Two electrons in CH₃⁷⁺, with neighbouring nuclei 1.1 bohr apart

Nuclei of charges 6, 1, 1 and 1 are fixed with the last three 1.1 bohr from the first, along x, −x and y. In atomic units and in the continuum, an electron has h = −∇²/2 − Σ Zₖ/rₖ. Bound the lowest level E of H = h₁ + h₂ + 1/r₁₂.

Final and intermediate bounds are rounded outwards (lower ones down, upper ones up). Gaps come from the printed bounds.

1. The united atom. Sharing the kinetic energy and the repulsion as 2/3, 1/9, 1/9, 1/9 makes H an average of ions of charge 9. Their bare ground state has ⟨r₁₂⟩ = 35/144, so Bazley's projection gives E ≥ −81 + min(144/35, 243/8) = −2691/35 ≥ −76.89.

2. The two lowest levels e₁ and e₂ of h. With K = (κ² − ∇²)/2, each 1/rₖ is K/κ on e^(−κrₖ) and at most K/(2κ) on its K-orthogonal complement (Coulomb Sturmians). In K's inner product their normalized overlap is S = (1 + κd)e^(−κd) at distance d. So h's nth level is at least −κ²/2 if Σ Zₖ + λₙ ≤ 2κ, where λₙ is the nth largest eigenvalue of SₖₗZₗ.
At κ = 7.51, S is at most 0.0024 (d = 1.1), 0.0002 (d = 1.1√2) and 0.0001 (d = 2.2), and λ₁ is at most the largest row sum with the weights 1, 0.01, 0.01, 0.01:
nucleus 1: 6 + 0.03·0.0024 ≤ 6.001
nuclei 2 and 3: 1 + (6·0.0024 + 0.01·0.0002 + 0.01·0.0001)/0.01 ≤ 2.441
nucleus 4: 1 + (6·0.0024 + 0.02·0.0002)/0.01 ≤ 2.441
As 9 + 6.001 ≤ 2·7.51, e₁ ≥ −7.51²/2 ≥ −28.21.
At κ = 5.01, S, rounded up by less than 0.001, is 0.027, 0.004 and 0.001, and by interlacing λ₂ is at most the largest absolute row sum after removing nucleus 1:
nuclei 2 and 3: 1 + 0.004 + 0.001 = 1.005
nucleus 4: 1 + 2·0.004 = 1.008
As 9 + 1.008 ≤ 2·5.01, e₂ ≥ −12.56. Without repulsion, E ≥ −2·28.21 = −56.42.

3. Projecting on the unknown orbital. With Δ = e₂ − e₁, the dipole sum rule limits each coordinate's variance in h's ground state to 1/(2Δ), so ⟨r₁₂⟩ ≤ √(3/Δ) for two electrons in it. Bazley's bound 2e₁ + min(√(Δ/3), Δ) rises with both levels, so their lower bounds may stand in.
E ≥ −2·28.21 + min(√(15.65/3), 15.65) ≥ −54.14.

4. A trial state. Put both electrons in e^(−s) at nucleus 1, with s = 5.7r. Its kinetic energy is (1/2)·5.7², its self-repulsion is (5/8)·5.7, and its potential is 5.7·v(s), with v = 1/s − (1/s + 1)e^(−2s).
Charge 6 at the centre: v = 1.
Charge 3 at distance 1.1: s = 6.27 and v ≥ 0.15948.
So E ≤ 5.7² − 11.4·(6 + 3·0.15948) + (5/8)·5.7 ≤ −37.80.

Result: −54.14 ≤ E ≤ −37.80. Relative to the trial state's total binding, 37.80, the gaps are 103% (united atom), 49.3% (no repulsion) and 43.2% (sum rule). A Gaussian basis gives e₁ ≈ −20.73 and e₂ ≈ −7.52 (uncertified), with which step 3 would give −39.36.

Second case. Nuclei of charges 6, 1, 1 and 1 are fixed with the last three 1.4 bohr from the first, along x, −x and y.

1. The united atom. As in the last case.

2. The two lowest levels e₁ and e₂ of h.
At κ = 7.51, S is at most 0.0004 (d = 1.4), 0.0001 (d = 1.4√2) and 0.0001 (d = 2.8), and λ₁ is at most the largest row sum with the weights 1, 0.01, 0.01, 0.01:
nucleus 1: 6 + 0.03·0.0004 ≤ 6.001
nuclei 2 and 3: 1 + (6·0.0004 + 0.01·0.0001 + 0.01·0.0001)/0.01 ≤ 1.241
nucleus 4: 1 + (6·0.0004 + 0.02·0.0001)/0.01 ≤ 1.241
As 9 + 6.001 ≤ 2·7.51, e₁ ≥ −7.51²/2 ≥ −28.21.
At κ = 5.01, S, rounded up by less than 0.001, is 0.008, 0.001 and 0.001, and by interlacing λ₂ is at most the largest absolute row sum after removing nucleus 1:
nuclei 2 and 3: 1 + 0.001 + 0.001 = 1.002
nucleus 4: 1 + 2·0.001 = 1.002
As 9 + 1.002 ≤ 2·5.01, e₂ ≥ −12.56. Without repulsion, E ≥ −2·28.21 = −56.42.

3. Projecting on the unknown orbital. As in the last case.

4. A trial state. Put both electrons in e^(−s) at nucleus 1, with s = 5.7r. Its kinetic energy is (1/2)·5.7², its self-repulsion is (5/8)·5.7, and its potential is 5.7·v(s), with v = 1/s − (1/s + 1)e^(−2s).
Charge 6 at the centre: v = 1.
Charge 3 at distance 1.4: s = 7.98 and v ≥ 0.12531.
So E ≤ 5.7² − 11.4·(6 + 3·0.12531) + (5/8)·5.7 ≤ −36.63.

Result: −54.14 ≤ E ≤ −36.63. Relative to the trial state's total binding, 36.63, the gaps are 110% (united atom), 54.0% (no repulsion) and 47.8% (sum rule). A Gaussian basis gives e₁ ≈ −20.14 and e₂ ≈ −6.90 (uncertified), with which step 3 would give −38.18.

Third case. Nuclei of charges 6, 1, 1 and 1 are fixed with the last three 2 bohr from the first, along x, −x and y.

1. The united atom. As in the last case.

2. The two lowest levels e₁ and e₂ of h.
At κ = 7.51, S is at most 0.0001 (d = 2), 0.0001 (d = 2√2) and 0.0001 (d = 4), and λ₁ is at most the largest row sum with the weights 1, 0.01, 0.01, 0.01:
nucleus 1: 6 + 0.03·0.0001 ≤ 6.001
nuclei 2 and 3: 1 + (6·0.0001 + 0.01·0.0001 + 0.01·0.0001)/0.01 ≤ 1.061
nucleus 4: 1 + (6·0.0001 + 0.02·0.0001)/0.01 ≤ 1.061
As 9 + 6.001 ≤ 2·7.51, e₁ ≥ −7.51²/2 ≥ −28.21.
At κ = 5.01, S, rounded up by less than 0.001, is 0.001, 0.001 and 0.001, and by interlacing λ₂ is at most the largest absolute row sum after removing nucleus 1:
nuclei 2 and 3: 1 + 0.001 + 0.001 = 1.002
nucleus 4: 1 + 2·0.001 = 1.002
As 9 + 1.002 ≤ 2·5.01, e₂ ≥ −12.56. Without repulsion, E ≥ −2·28.21 = −56.42.

3. Projecting on the unknown orbital. As in the last case.

4. A trial state. Put both electrons in e^(−s) at nucleus 1, with s = 5.7r. Its kinetic energy is (1/2)·5.7², its self-repulsion is (5/8)·5.7, and its potential is 5.7·v(s), with v = 1/s − (1/s + 1)e^(−2s).
Charge 6 at the centre: v = 1.
Charge 3 at distance 2: s = 11.4 and v ≥ 0.087719.
So E ≤ 5.7² − 11.4·(6 + 3·0.087719) + (5/8)·5.7 ≤ −35.34.

Result: −54.14 ≤ E ≤ −35.34. Relative to the trial state's total binding, 35.34, the gaps are 118% (united atom), 59.6% (no repulsion) and 53.2% (sum rule). A Gaussian basis gives e₁ ≈ −19.50 and e₂ ≈ −6.13 (uncertified), with which step 3 would give −36.89.